Stacking of close-packed layers, with V₂, V₃, V₅ and V₆

An infinite stack of close-packed layers has each layer in position A, B or C, unlike the one below. Let δₖ be 1 if layers i − k and i have the same position, and 0 otherwise. The energy is the sum over i of w = V₂δ₂ + V₃δ₃ + V₅δ₅ + V₆δ₆. Bound the least energy per layer, E₀, over all sequences, for (V₂, V₃, V₅, V₆) = (3, 2, 1, 2), (1, 1, 1, −1) and (−2, −2, −2, 1).

Call a layer h if its two neighbours have the same position, and c otherwise. Then δ₂ = 1 after h, δ₃ = 1 after cc, δ₅ = 1 after ccch, cchh, chhc, hccc or hhcc and δ₆ = 1 after ccccc, cchcc, chcch, chchh, chhhc, hcchc, hchch, hchhh, hhchc, hhhch or hhhhh. A sequence is a walk v → v′ on 16 states, the last four symbols, and w(x) is the cost of appending x. For any function u, u(v′) − u(v) telescopes, so E₀ ≥ min [w + u(v′) − u(v)] over all steps. Any cycle's mean cost is an upper bound, and the best u reaches the minimum mean cycle.

For (3, 2, 1, 2), no step is cheaper than appending c to ccch, so E₀ ≥ 0. Howard's policy iteration chooses one step p from each state, at first the cheapest. It keeps the best cycle, reroutes the states that miss it, and solves u(v) = w − (cycle mean) + u(v′) along p. The next round takes the steps of least w + u(v′). The table gives each round's p, after rerouting, and its u.

v | w(c) | w(h) | p₁ | u₁ | p₂ | u₂ | p₃ | u₃ | p₄ | u₄
cccc | 4 | 4 | c | 0 | h | 2 | h | 4/3 | h | 0
ccch | 0 | 4 | c | −14 | h | 1/3 | c | −1/3 | c | −2
cchc | 4 | 3 | h | −10 | h | 2 | h | 2 | h | 0
cchh | 1 | 3 | c | −7 | c | −4/3 | c | −4/3 | c | 1
chcc | 3 | 5 | c | −3 | h | 3 | c | 5/3 | c | 1
chch | 0 | 5 | c | −9 | h | 4/3 | h | 4/3 | c | −1
chhc | 3 | 3 | c | −4 | h | 0 | h | 0 | h | 2
chhh | 2 | 3 | c | −6 | h | 1/3 | h | 0 | h | 1
hccc | 2 | 4 | c | −2 | h | 2 | c | 1 | c | 0
hcch | 2 | 4 | c | −12 | h | 1/3 | h | 1/3 | c | 0
hchc | 2 | 5 | c | −5 | h | 4 | c | 4/3 | c | 1
hchh | 1 | 5 | c | −7 | c | −4/3 | c | −4/3 | c | 1
hhcc | 3 | 3 | c | −3 | h | 1 | h | 1 | h | 1
hhch | 2 | 3 | c | −7 | h | −2/3 | h | −2/3 | c | 1
hhhc | 3 | 5 | c | −4 | h | 2 | c | 5/3 | c | 2
hhhh | 0 | 5 | c | −8 | c | −1/3 | c | −2/3 | c | 0

Gaps are relative to the full range of the energy per layer, from the minimum to the maximum mean cycle, 3.
Round 1: repeating (c) = 3C gives E₀ ≤ 4. The worst step, cccc → ccch, gives E₀ ≥ 4 − 14 = −10, a gap of 467%.
Round 2: repeating (hhc) = 9R gives E₀ ≤ 7/3. The worst step, hchc → chcc, gives E₀ ≥ 2 + 3 − 4 = 1, a gap of 44%.
Round 3: repeating (hhc) = 9R gives E₀ ≤ 7/3. The worst step, chch → hchc, gives E₀ ≥ 4/3 − 4/3 = 0, a gap of 78%.
Round 4: repeating (hchcccc) = 7H gives E₀ ≤ 2. Take u = u₄. Then no excess Δ = w + u(v′) − u(v) − 2 is negative:

v | u | Δ(c) | Δ(h)
cccc | 0 | 2 | 0
ccch | −2 | 0 | 5
cchc | 0 | 3 | 0
cchh | 1 | 0 | 1
chcc | 1 | 0 | 2
chch | −1 | 0 | 5
chhc | 2 | 0 | 0
chhh | 1 | 1 | 0
hccc | 0 | 0 | 0
hcch | 0 | 0 | 3
hchc | 1 | 0 | 1
hchh | 1 | 0 | 3
hhcc | 1 | 0 | 0
hhch | 1 | 0 | 1
hhhc | 2 | 0 | 2
hhhh | 0 | 0 | 3

Δ vanishes along chch → hchc → chcc → hccc → ccch → cchc → chch, which repeats (ccchch), the polytype 18R with layers ABCABACABCACBCABCB, so E₀ = (V₂ + V₃ + V₅)/3 = 2. Other cycles, such as (cccchch) = 7H, have no excess either. In all, 8 steps on 7 states lie on such cycles. The largest eigenvalue of their adjacency matrix is the root 1.1128 of x⁷ − x − 1, whose logarithm, 0.107, is the residual entropy per layer. Now vary V₃ alone. As E₀ is concave, certificates at the crossings and limits (not shown) prove the whole table.

a ground state | E₀ | range
(c) = 3C | 2 + V₃ | V₃ ≤ −3/2
(cccchch) = 7H | (8 + 3V₃)/7 | −3/2 ≤ V₃ ≤ 2
(ccchch) = 18R | (4 + V₃)/3 | 2 ≤ V₃ ≤ 3
(chh) = 9R | 7/3 | V₃ ≥ 3

For (1, 1, 1, −1), no step is cheaper than appending c to chhh, so E₀ ≥ −1.

v | w(c) | w(h) | p₁ | u₁ | p₂ | u₂
cccc | 0 | 2 | h | 8/3 | h | 8/3
ccch | 0 | 2 | c | 1/3 | c | 1/3
cchc | 0 | 1 | c | 0 | c | 0
cchh | 1 | 1 | c | 3 | h | 4/3
chcc | 2 | 0 | h | −1/3 | h | −1/3
chch | 0 | 0 | c | 4/3 | h | 2/3
chhc | 2 | 1 | h | 5/3 | h | 5/3
chhh | −1 | 1 | c | 0 | c | 0
hccc | 1 | 2 | c | 4 | h | 8/3
hcch | −1 | 2 | c | −2/3 | c | −2/3
hchc | 1 | 0 | c | 1 | c | 1
hchh | 1 | 0 | h | 1/3 | h | 1/3
hhcc | 2 | 1 | h | 2/3 | h | 2/3
hhch | −1 | 1 | c | 1/3 | c | 1/3
hhhc | 2 | 0 | h | 2/3 | h | 2/3
hhhh | 0 | 0 | c | 1 | c | 1

Gaps are relative to the full range, 32/15.
Round 1: repeating (chc) = 6H gives E₀ ≤ −1/3. The worst step, cchh → chhh, gives E₀ ≥ 1 − 3 = −2, a gap of 78%.
Round 2: repeating (chc) = 6H gives E₀ ≤ −1/3. Take u = u₂. Then no excess Δ = w + u(v′) − u(v) + 1/3 is negative:

v | u | Δ(c) | Δ(h)
cccc | 8/3 | 1/3 | 0
ccch | 1/3 | 0 | 10/3
cchc | 0 | 0 | 2
cchh | 4/3 | 5/3 | 0
chcc | −1/3 | 16/3 | 0
chch | 2/3 | 2/3 | 0
chhc | 5/3 | 4/3 | 0
chhh | 0 | 0 | 7/3
hccc | 8/3 | 4/3 | 0
hcch | −2/3 | 0 | 13/3
hchc | 1 | 0 | 0
hchh | 1/3 | 8/3 | 0
hhcc | 2/3 | 13/3 | 0
hhch | 1/3 | 0 | 4/3
hhhc | 2/3 | 7/3 | 0
hhhh | 1 | 0 | 1/3

Δ vanishes along hcch → cchc → chcc → hcch, which repeats (cch), the polytype 6H with layers ABCACB, so E₀ = (V₂ + V₃ + 3V₆)/3 = −1/3. The only other such cycle, (chchhh) = 6H, shares no state with it, so there is no residual entropy. Now vary V₃ alone.

a ground state | E₀ | range
(c) = 3C | V₃ − 1 | V₃ ≤ 1/2
(cch) = 6H | (V₃ − 2)/3 | 1/2 ≤ V₃ ≤ 1
(chchhh) = 6H | −1/3 | V₃ ≥ 1

For (−2, −2, −2, 1), no step is cheaper than appending h to cccc, so E₀ ≥ −2 − 2 = −4.

v | w(c) | w(h) | p₁ | u₁ | p₂ | u₂
cccc | −1 | −4 | h | −2/5 | h | −2/5
ccch | 0 | −4 | h | 0 | h | 0
cchc | −1 | −2 | h | 23/5 | c | 9/5
cchh | −2 | −2 | c | 2/5 | c | 2/5
chcc | −4 | −1 | c | −4/5 | c | −4/5
chch | 0 | −1 | h | 3 | h | 3
chhc | −4 | −2 | c | −6/5 | c | −6/5
chhh | 1 | −2 | h | 4 | c | 17/5
hccc | −2 | −4 | h | −2/5 | h | −2/5
hcch | 1 | −4 | h | 0 | h | 0
hchc | −2 | −1 | c | 4/5 | c | 4/5
hchh | −2 | −1 | c | 2/5 | c | 2/5
hhcc | −4 | −2 | c | −4/5 | c | −4/5
hhch | 1 | −2 | h | 2 | h | 2
hhhc | −4 | −1 | c | −6/5 | c | −6/5
hhhh | 0 | −1 | c | 12/5 | c | 12/5

Gaps are relative to the full range, 49/15.
Round 1: repeating (hccch) = 5H gives E₀ ≤ −18/5. The worst step, cchc → chcc, gives E₀ ≥ −1 − 4/5 − 23/5 = −32/5, a gap of 86%.
Round 2: repeating (hccch) = 5H gives E₀ ≤ −18/5. Take u = u₂. Then no excess Δ = w + u(v′) − u(v) + 18/5 is negative:

v | u | Δ(c) | Δ(h)
cccc | −2/5 | 13/5 | 0
ccch | 0 | 27/5 | 0
cchc | 9/5 | 0 | 14/5
cchh | 2/5 | 0 | 23/5
chcc | −4/5 | 0 | 17/5
chch | 3 | 7/5 | 0
chhc | −6/5 | 0 | 24/5
chhh | 17/5 | 0 | 3/5
hccc | −2/5 | 8/5 | 0
hcch | 0 | 32/5 | 0
hchc | 4/5 | 0 | 24/5
hchh | 2/5 | 0 | 28/5
hhcc | −4/5 | 0 | 12/5
hhch | 2 | 17/5 | 0
hhhc | −6/5 | 0 | 29/5
hhhh | 12/5 | 0 | 13/5

Δ vanishes along cchh → chhc → hhcc → hccc → ccch → cchh, which repeats (ccchh), the polytype 5H with layers ABCAB, so E₀ = (2V₂ + 2V₃ + 5V₅)/5 = −18/5. No other cycle ties. A cheapest fault, …(ccchh) cccchh (ccchh)…, pays 8/5 on hccc → cccc. Now vary V₅ alone.

a ground state | E₀ | range
(ccchh) = 5H | (5V₅ − 8)/5 | V₅ ≤ −2/5
(cccchh) = 18R | (5V₅ − 10)/6 | −2/5 ≤ V₅ ≤ −1/4
(cccchhhh) = 24R | (2V₅ − 7)/4 | −1/4 ≤ V₅ ≤ 1/2
(cchhhh) = 18R | (V₅ − 5)/3 | 1/2 ≤ V₅ ≤ 7/5
(chhhh) = 15R | −6/5 | V₅ ≥ 7/5